CH₃⁸⁺ as a T: a two-sided bound from Temple's inequality, with the next level bounded by Sturmians

An electron moves around these fixed nuclei, with positions (x, y, z) in bohr:
  1: charge 6 at (−0.001, 0, 0)
  2: charge 1 at (0.279, 0, 0)
  3: charge 1 at (−0.001, 0.28, 0)
  4: charge 1 at (−0.001, −0.28, 0)
E is the ground-state energy. In atomic units, without the constant repulsion between the nuclei, H = −∇²/2 + V, where V is the sum over the nuclei of −(charge)/(distance from the nucleus). Write Δ for ∇².
A variational calculation with many Gaussians gives E ≈ −27.957 (computed). It guides the search, but the proof does not rely on it. The task is to bound E from both sides, without a basis set. Proved bounds are rounded outwards at each step, and the window comes from the printed bounds.

Let E₁ be the next level among states that are even in y and z, as the lowest one is. On these states (H − E)(H − E₁) ≥ 0, as no level lies between. For a trial state with mean ⟨H⟩ < E₁ and variance σ² = ⟨H²⟩ − ⟨H⟩², that gives
  ⟨H⟩ − σ²/(E₁ − ⟨H⟩) ≤ E ≤ ⟨H⟩ (Temple's inequality).
E₁ may be replaced by a proved lower bound that is still above ⟨H⟩, but not by a variational estimate, which is too high. So first bound E₁ from below.

Let T = (k² − ∇²)/2. By the Birman–Schwinger principle, H has as many levels below −k²/2 as −kT⁻¹V has eigenvalues above k. For one nucleus of charge Z, that operator's eigenvalues are Z/n, and its eigenfunctions are the Sturmians of shell n, which are hydrogen-like orbitals that all have the exponent k. Keep the shells n ≤ N on each nucleus, and raise its other eigenvalues to Z/(N + 1). In the inner product ⟨f|T|g⟩, that gives
  −kT⁻¹V ≤ C + F,
where the number C is the sum of Z/(N + 1) over the nuclei, and F is the sum of Z(1/n − 1/(N + 1)) times the projection on each shell that is kept. F has finite rank, so its eigenvalues are those of a small matrix of the Sturmians' overlaps. These are polynomials times exponentials, such as (1 + kR) exp(−kR) for two 1s Sturmians a distance R apart. If C plus F's second largest eigenvalue on these states is at most k, then E₁ ≥ −k²/2. Each step tries one more shell on each group of nuclei, up to N = 3, and keeps the best if it gains enough. Here are the smallest such k, rounded up, as shells are added, where N is listed for the groups of nuclei {1}, {2} and {3, 4}:
  N | size of the matrix | C | k | F's two largest eigenvalues | −k²/2, rounded down
  1, 1, 1 | 3 | 4.500 | 4.8 | 3.614, 0.295 | −11.6
  2, 1, 1 | 5 | 3.500 | 4.72 | 4.624, 1.217 | −11.2
  1, 2, 1 | 5 | 4.333 | 4.78 | 3.758, 0.439 | −11.5
  1, 1, 2 | 6 | 4.167 | 4.59 | 3.932, 0.422 | −10.6 (kept)
One more step, not shown, raises the bound by less than 5% of its distance from the computed E, so it is not kept. At k = 4.59, the condition was verified in interval arithmetic, which proves E₁ ≥ −10.6.

Terms that are alike share a coefficient, and are written as sums:
  Σ is over all the nuclei
  Σ_A is over nucleus 1
  Σ_B is over nucleus 2
  Σ_C is over nuclei 3 and 4
  Σ_K is over the pair (1, 2), 0.28 apart
  Σ_L is over the pairs (1, 3) and (1, 4), 0.28 apart
  Σ_M is over the pairs (2, 3) and (2, 4), 0.40 apart
  Σ_T is over the triples (1, 2, 3) and (1, 2, 4)
Inside a sum, a, b and d are the electron's distances from the first, second and third nucleus. So |∇a| = 1 and Δa = 2/a, and c = ∇a·∇b is the cosine of the angle between the directions to the two nuclei. Also r² = x² + y² + z².

Now take ψ = P, with P a combination of Slater-like functions, so that Hψ = VP − ΔP/2. The variance is the mean square of Hψ/ψ − ⟨H⟩, the deviation of the local energy. The tables of regions show where that is large, but do not steer the search. Each round scans a fixed list of functions, with exponents and constants sized from the variational calculation, skipping any that are nearly combinations of those in use. Of the candidates that do not raise ⟨H⟩ too far, it keeps the one that gives the least σ². The others shown are sampled afterwards, favouring a low σ² or ⟨H⟩ but leaving out near-ties with the one kept. These rounds are only computed, and the last state is then treated rigorously.

Using the computed E, draw an exponent at random near 0.9√(−2E), and round it. Start with equal orbitals on all the nuclei, P = Σ(exp(−6.5a)).
Then ⟨H⟩ ≈ −23.1 and σ² ≈ 450. Temple's correction is about 450/13 ≈ 35.

Round 1. The variance comes from these regions:
  region | probability | share of σ² | mean deviation there
  within 0.1 of nucleus 1 | 4% | 15% | −34
  within 0.1 of nucleus 2 | 3% | 23% | 37
  within 0.1 of nucleus 3 or 4 | 6% | 48% | 41
  in between | 68% | 14% | −3
  over 0.3 from every nucleus | 19% | under 0.5% | −1.4
Some of the candidates have these Laplacians:
  f = x² exp(−6.5√(0.1 + r²))/(0.1 + r²), Δf = (2/(0.1 + r²) − 45.5x²/((0.1 + r²)√(0.1 + r²)) − 14x²/(0.1 + r²)² + 42.25r²x²/(0.1 + r²)² + 32.5r²x²/((0.1 + r²)²√(0.1 + r²)) + 8r²x²/(0.1 + r²)³) exp(−6.5√(0.1 + r²)).
  f = Σ_L(b² exp(−6.5a)), Δf = Σ_L((6 − 13b²/a + 42.25b² − 26bc) exp(−6.5a)).
  f = Σ_C(a exp(−6.5a)), Δf = Σ_C((2/a − 26 + 42.25a) exp(−6.5a)).
  f = Σ_M(exp(−10a − 10b)), Δf = Σ_M((−20/a − 20/b + 200 + 200c) exp(−10a − 10b)).
  f = Σ_A(exp(−6.5a)), Δf = Σ_A((42.25 − 13/a) exp(−6.5a)).
  f = Σ_M(exp(−3.25a − 3.25b)), Δf = Σ_M((−6.5/a − 6.5/b + 21.125(1 + c)) exp(−3.25a − 3.25b)).
With the coefficients that minimize σ² for each of the 90 candidates, the results include:
  function | its coefficient | ⟨H⟩ | σ²
  x² exp(−6.5√(0.1 + r²))/(0.1 + r²) | 27 | −19.31 | 364
  Σ_L(b² exp(−6.5a)) | 65 | −22.96 | 87.7
  Σ_C(a exp(−6.5a)) | 7.0 | −22.56 | 172
  Σ_M(exp(−10a − 10b)) | −14 | −23.10 | 303
  Σ_A(exp(−6.5a)) | 21 | −27.88 | 6.11
  Σ_M(exp(−3.25a − 3.25b)) | 55 | −21.56 | 319
Keep Σ_A(exp(−6.5a)). Rounded, P = Σ(exp(−6.5a)) + 20 Σ_A(exp(−6.5a)).
Then ⟨H⟩ ≈ −27.88 and σ² ≈ 6.1. Temple's correction is about 6.1/17 ≈ 0.36.

Round 2. The variance comes from these regions:
  region | probability | share of σ² | mean deviation there
  within 0.1 of nucleus 1 | 13% | 43% | 1.7
  within 0.1 of nucleus 2 | 1% | 4% | −0.7
  within 0.1 of nucleus 3 or 4 | 3% | 9% | 0.3
  in between | 69% | 33% | −0.7
  over 0.3 from every nucleus | 14% | 11% | 2.0
Some of the candidates have these Laplacians:
  f = Σ_A(exp(−20a)), Δf = Σ_A((400 − 40/a) exp(−20a)).
  f = Σ_M(exp(−3.25a − 3.25b)/(a + b)), Δf = Σ_M((−6.5/(a(a + b)) − 6.5/(b(a + b)) + 21.125(1 + c)/(a + b) − 2/(a(a + b)²) − 2/(b(a + b)²) + 13(1 + c)/(a + b)² + 4(1 + c)/(a + b)³) exp(−3.25a − 3.25b)).
  f = Σ_K((a − b) exp(−6.5a)), Δf = Σ_K((2/a − 2/b − 26 + 13b/a + 42.25a − 42.25b + 13c) exp(−6.5a)).
  f = Σ_L(ab exp(−10a − 10b)), Δf = Σ_L((2a/b + 2b/a − 20a(2 + c) − 20b(2 + c) + 2c + 200ab(1 + c)) exp(−10a − 10b)).
  f = x exp(−10√(0.05 + r²)), Δf = (100r²x/(0.05 + r²) + 10r²x/((0.05 + r²)√(0.05 + r²)) − 50x/√(0.05 + r²)) exp(−10√(0.05 + r²)).
With the coefficients that minimize σ² for each of the 89 candidates, the results include:
  function | its coefficient | ⟨H⟩ | σ²
  Σ_C(a exp(−6.5a)) | 1.3 | −27.847 | 5.75
  Σ_A(exp(−20a)) | −0.96 | −27.886 | 2.95
  Σ_M(exp(−3.25a − 3.25b)/(a + b)) | 2.5 | −27.922 | 4.17
  Σ_K((a − b) exp(−6.5a)) | 11 | −27.899 | 2.08
  Σ_L(ab exp(−10a − 10b)) | 230 | −27.898 | 2.53
  x exp(−10√(0.05 + r²)) | 32 | −27.901 | 5.35
Keep Σ_K((a − b) exp(−6.5a)). Rounded, P = Σ(exp(−6.5a)) + 32 Σ_A(exp(−6.5a)) + 10 Σ_K((a − b) exp(−6.5a)).
Then ⟨H⟩ ≈ −27.90 and σ² ≈ 2.1. Temple's correction is about 2.1/17 ≈ 0.12.

Round 3. The variance comes from these regions:
  region | probability | share of σ² | mean deviation there
  within 0.1 of nucleus 1 | 13% | 9% | 0.1
  within 0.1 of nucleus 2 | 2% | 2% | 0.1
  within 0.1 of nucleus 3 or 4 | 2% | 13% | −2.8
  in between | 69% | 42% | −0.4
  over 0.3 from every nucleus | 14% | 34% | 2.1
Some of the candidates have these Laplacians:
  f = Σ_M((b² − a²) exp(−20b)), Δf = Σ_M((40a²/b − 120b − 400a² + 80ac + 400b²) exp(−20b)).
  f = Σ_C(a² exp(−6.5a)), Δf = Σ_C((6 − 39a + 42.25a²) exp(−6.5a)).
  f = Σ_L(exp(−6.5a)/(0.5 + b)), Δf = Σ_L((−13/(a(0.5 + b)) + 42.25/(0.5 + b) − 2/(b(0.5 + b)²) + 13c/(0.5 + b)² + 2/(0.5 + b)³) exp(−6.5a)).
  f = Σ_B(exp(−6.5a)), Δf = Σ_B((42.25 − 13/a) exp(−6.5a)).
  f = r² exp(−6.5√(0.05 + r²)), Δf = (6 + 42.25r⁴/(0.05 + r²) + 6.5r⁴/((0.05 + r²)√(0.05 + r²)) − 45.5r²/√(0.05 + r²)) exp(−6.5√(0.05 + r²)).
With the coefficients that minimize σ² for each of the 88 candidates, the results include:
  function | its coefficient | ⟨H⟩ | σ²
  x² exp(−6.5√(0.1 + r²))/(0.1 + r²) | −7.6 | −27.912 | 1.79
  Σ_M((b² − a²) exp(−20b)) | no gain (meaning under about 1%)
  Σ_C(a² exp(−6.5a)) | −10 | −27.944 | 1.17
  Σ_L(exp(−6.5a)/(0.5 + b)) | 5.8 | −27.943 | 0.784
  Σ_B(exp(−6.5a)) | −0.29 | −27.901 | 1.98
  r² exp(−6.5√(0.05 + r²)) | −23 | −27.947 | 1.04
Keep Σ_L(exp(−6.5a)/(0.5 + b)). Rounded, P = Σ(exp(−6.5a)) + 30 Σ_A(exp(−6.5a)) + 17 Σ_K((a − b) exp(−6.5a)) + 6 Σ_L(exp(−6.5a)/(0.5 + b)).
Then ⟨H⟩ ≈ −27.944 and σ² ≈ 0.80. Temple's correction is about 0.80/17 ≈ 0.047.

Round 4. The variance comes from these regions:
  region | probability | share of σ² | mean deviation there
  within 0.1 of nucleus 1 | 13% | 33% | 0.8
  within 0.1 of nucleus 2 | 1% | 2% | −1.1
  within 0.1 of nucleus 3 or 4 | 3% | 7% | −0.1
  in between | 70% | 33% | −0.3
  over 0.3 from every nucleus | 13% | 25% | 1.0
Some of the candidates have these Laplacians:
  f = Σ_L((b − a) exp(−6.5b)), Δf = Σ_L((−2/a + 2/b − 26 + 13a/b − 42.25a + 42.25b + 13c) exp(−6.5b)).
  f = Σ_K((b − a) exp(−6.5b)), Δf = Σ_K((−2/a + 2/b − 26 + 13a/b − 42.25a + 42.25b + 13c) exp(−6.5b)).
  f = y² exp(−10√(0.05 + r²)), Δf = (2 + 100r²y²/(0.05 + r²) + 10r²y²/((0.05 + r²)√(0.05 + r²)) − 70y²/√(0.05 + r²)) exp(−10√(0.05 + r²)).
With the coefficients that minimize σ² for each of the 87 candidates, the results include:
  function | its coefficient | ⟨H⟩ | σ²
  Σ_L((b − a) exp(−6.5b)) | 0.98 | −27.944 | 0.647
  Σ_M(exp(−3.25a − 3.25b)) | 6.2 | −27.941 | 0.555
  Σ_T(exp(−2.2a − 2.2b − 2.2d)) | 9.4 | −27.943 | 0.435
  Σ_K((b − a) exp(−6.5b)) | no gain
  y² exp(−10√(0.05 + r²)) | 37 | −27.942 | 0.766
  r² exp(−6.5√(0.05 + r²)) | −16 | −27.952 | 0.562
Keep Σ_T(exp(−2.2a − 2.2b − 2.2d)). Rounded, P = Σ(exp(−6.5a)) + 50 Σ_A(exp(−6.5a)) + 17 Σ_K((a − b) exp(−6.5a)) + 14 Σ_L(exp(−6.5a)/(0.5 + b)) + 9 Σ_T(exp(−2.2a − 2.2b − 2.2d)).
Then ⟨H⟩ ≈ −27.944 and σ² ≈ 0.44. Temple's correction is about 0.44/17 ≈ 0.026.
One more round finds a smaller σ², but it is below the search's preset floor on σ², so that state is not kept, and the search stops.

For the last state kept, integration with interval arithmetic on boxes, with separate bounds at the nuclei and far away, gives −27.9463 ≤ ⟨H⟩ ≤ −27.9421 and σ² ≤ 0.445. Temple's correction is at most 0.445/17.3 ≤ 0.0258, which proves −27.9721 ≤ E ≤ −27.9421, a window of 0.030.